Eight bosons in a double well with repulsion: bounds from sums of squares

Eight bosons share two modes, with hopping 0.015 and on-site interaction U = 1. S_z is half the population difference, and a constant is dropped. On the 9 states of S = 4, with [S_x, S_y] = iS_z,
H = S_z² − 0.03 S_x.
Bound the lowest eigenvalue E.

Bounds are rounded outwards (lower ones down, upper ones up). Gaps and percentages come from the printed numbers, unless stated otherwise.

A coherent state along the unit vector n has ⟨S_x²⟩ = 14 n_x² + 2, so ⟨H⟩ = 14 n_z² − 0.12 n_x + 2. At n = (1, 0, 0), E ≤ 1.88. At the unrounded minimum the curvatures of ⟨H⟩/S are 0.03000 and 7.030, so harmonic fluctuations would lower its 1.880 by (√7.030 − √0.03000)²/4, to 0.345 (uncertified). With m the projection on the unrounded best n, the states m = 3 and 2 lie 3.53 and 6.06 above m = 4, and |⟨4|H|2⟩| ≈ 2.65. Mixing m ≥ 2 gives E ≤ 0.888 and m ≥ 0 gives E ≤ 0.500.

Berezin–Lieb. H is an integral over coherent-state projectors, which resolve the identity, of a function found by S_x → 5 n_x and S_x² → 5·5.5 n_x² − 2.5. So E is at least that function's minimum on the sphere. The function is 27.5 n_z² − 0.15 n_x − 2.5. Adding 0.0825 (n² − 1) and completing squares, E ≥ −2.5 − 0.0825 − 0.075²/0.0825 ≥ −2.66.

Real squares. Adding 0.003 times the Casimir S_x² + S_y² + S_z² = 20 gives H + 0.06 = 0.003 S_x² + 0.003 S_y² + 1.003 S_z² − 0.03 S_x. Completing each square, E ≥ −0.06 − 0.015²/0.003 ≥ −0.14. Equality would need the sharp values S_x = 5, S_y = 0 and S_z = 0, against ΔS_y ΔS_z ≥ |⟨S_x⟩|/2 = 2.5.

Complex squares are positive too, and bring in the commutators:
A = 0.0008 S_x − 0.001, A†A = 0.00000064 S_x² − 0.0000016 S_x + 0.000001,
B = 1.0008 S_z − 0.028 iS_y, B†B = 0.000784 S_y² + 1.00160064 S_z² − 0.0280224 S_x.
With 0.0008 times the Casimir,
H + 0.016 = 0.0008 S_x² + 0.0008 S_y² + 1.0008 S_z² − 0.03 S_x = A†A/0.0008 + B†B/1.0008 + r S_y² − 0.001²/0.0008,
where r = 0.0008 − 0.028²/1.0008 ≈ 1.7×10⁻⁵ > 0. So E ≥ −0.016 − 0.001²/0.0008 ≥ −0.0173.

Diagonalization gives E ≤ −0.00892, which is about 1.89 below the best coherent state's 1.880. Gaps are shares of that 1.89. The ground state's unrounded moments give ⟨A†A/0.0008⟩ ≈ 0.0081, ⟨B†B/1.0008⟩ ≈ 3.9×10⁻⁵ and ⟨r S_y²⟩ ≈ 0.00017. The harmonic estimate is too high by 19%. The best sums of squares of polynomials of degree d in the spin give these bounds, beside the (uncertified) moments of their dual solutions. Each row has its own certificate, which isn't printed, so d = 1 can beat the rounded squares above.
d | operators | E ≥ | gap | ⟨S_x²⟩ | ⟨S_y²⟩ | ⟨S_z²⟩ | ⟨S_x⟩ | time
1 | 4 | −0.01691 | 0.42% | 1.14 | 18.85 | 0.02 | 1.07 | 20 ms
2 | 9 | −0.00895 | 0.0016% | 10.05 | 9.95 | 0.01 | 0.59 | 50 ms
exact | – | −0.00893 | – | 10.06 | 9.93 | 0.01 | 0.59 | –

For other spins, with the linear terms multiplied by S/4, the energy, that scale and each method's gap are below. The row S = 4 uses the figures above, and the others unrounded ones.
S | E ≤ | scale | Berezin–Lieb | real squares | d = 1 | d = 2
2 | 0.00 | 0.971 | 159% | 3.7% | 0.069% | ≤0.01%
4 | 0.00 | 1.89 | 140% | 6.9% | 0.42% | 0.0016%
8 | −0.11 | 3.64 | 135% | 11% | 1.5% | 0.060%
16 | −1.05 | 7.13 | 133% | 13% | 1.5% | 0.12%